Two electrons on a ring with a sideways force

Two electrons (ħ = m = 1) move in the continuum on a ring of circumference 10, with −5 ≤ x ≤ 5, in the potential v(x) = −0.5 cos(πx/5). They have the softened Coulomb repulsion w(r) = 1/√(r² + 0.25) along the chord r = (10/π)|sin(πΔx/10)|. E is the lowest singlet without flux. What does a flux Φ of half a quantum do?

Bounds, including those on w and one-electron levels, are rounded outwards (lower ones down, upper ones up). Gaps come from the printed numbers.

The lowest one-electron levels are:
Φ | orbital | free wavenumber | energy to first order in v | certified at least
0 | 1 | 0 | 0 + 0 | −0.292
0 | 2, 3 | ±(1/5)π | 0.197 + 0 ± 0 | 0.101, 0.369
0 | 4, 5 | ±(2/5)π | 0.790 + 0 ± 0 | 0.822, 0.845
½ | 1, 2 | ±(1/10)π | 0.049 + 0 ± 0.250 | −0.291, 0.089
Dropping w gives E ≥ −2 × 0.292 = −0.584, and w ≥ w(10/π) ≥ 0.310 raises that to −0.274.

A preliminary trial state gives E ≤ 0.19. Bazley's inequality w ≥ P[P(w + c)⁻¹P]⁻¹P − c holds for any projection P and shift c > 0. If P keeps the orbital products with energy under the cutoff 0.19 + c, all others stay at or above 0.19, and a finite matrix gives the bound. For the orbitals (1,1) alone, ⟨w⟩ ≈ 0.998 would become 1/1.005 − 0.2 ≈ 0.795 at c = 0.2. The cutoff 0.39 keeps (1,1), (1,2), (1,3) and (2,2), where 1/(w + 0.2) ≈ [[1.005, 0, −0.234, −0.244], [0, 1.030, 0, 0], [−0.234, 0, 1.484, 0.232], [−0.244, 0, 0.232, 1.311]]. From unrounded entries and orbital energies, H becomes [[0.288, 0, 0.142, 0.174], [0, 0.581, 0, 0], [0.142, 0, 0.590, −0.100], [0.174, 0, −0.100, 0.816]], which gives 0.170. The best trial state's main configurations in the first eight orbitals have these uncertified weights.
orbitals | energy | in that matrix's lowest state | in the best trial state
(1,1) | −2 × 0.292 = −0.584 | 0.7774 | 0.7238
(1,3) | −0.292 + 0.369 = 0.077 | 0.1356 | 0.1625
(2,2) | 2 × 0.101 = 0.202 | 0.0870 | 0.1028
(1,5) | −0.292 + 0.845 = 0.553 | left out | 0.0047
(2,4) | 0.101 + 0.822 = 0.923 | left out | 0.0025
(3,3) | 2 × 0.369 = 0.738 | left out | 0.0020
(3,5) | 0.369 + 0.845 = 1.214 | left out | 0.0006
all others | – | under 0.0005 | 0.0011

Rayleigh–Ritz gives upper bounds, and gaps are relative to w's effect, 0.767.
c | cutoff | states | lower | upper | gap | time
0.2 | 0.39 | 4 | 0.170 | 0.196 | 3.4% | 20 ms
1 | 1.19 | 10 | 0.1799 | 0.1866 | 0.87% | 30 ms
3 | 3.19 | 27 | 0.1821 | 0.1835 | 0.18% | 20 ms
10 | 10.19 | 86 | 0.182583 | 0.182659 | 0.0099% | 30 ms
30 | 30.19 | 249 | 0.1826066 | 0.1826092 | 0.00034% | 70 ms
At the fixed cutoff 10.19, c = 0.5 gives 0.182143, c = 5 gives 0.182522, c = 10 gives 0.182583 and c = 11 gives only the omitted states' 10.19 − 11 = −0.81. Altogether 0.1826066 ≤ E ≤ 0.1826092.

The same method encloses the other states.
state | bound without w | main orbitals and weight | lower | upper | minus E
lowest triplet at Φ = 0 | −0.191 | (1,2), 96% | 0.2795569 | 0.2795583 | [0.0969477, 0.0969517]
lowest singlet at Φ = ½ | −0.582 | (1,1), 75% | 0.1947827 | 0.1947855 | [0.0121735, 0.0121789]
lowest triplet at Φ = ½ | −0.202 | (1,2), 96% | 0.2584885 | 0.2584897 | [0.0758793, 0.0758831]
The flux raises the ground state by between 0.0121735 and 0.0121789. The ground state is a singlet at both fluxes.

Other repulsions give:
w | ground state at Φ = 0 | at Φ = ½ | shift
0.1/√(r² + 0.25) | singlet [−0.48503, −0.48502] | singlet [−0.48371, −0.48370] | [0.00131, 0.00133]
0.25/√(r² + 0.25) | singlet [−0.34753, −0.34751] | singlet [−0.34536, −0.34535] | [0.00215, 0.00218]
0.5/√(r² + 0.25) | singlet [−0.14288, −0.14286] | singlet [−0.13841, −0.13840] | [0.00445, 0.00448]
1.5/√(r² + 0.25) | singlet [0.43496, 0.43497] | singlet [0.45582, 0.45583] | [0.02085, 0.02087]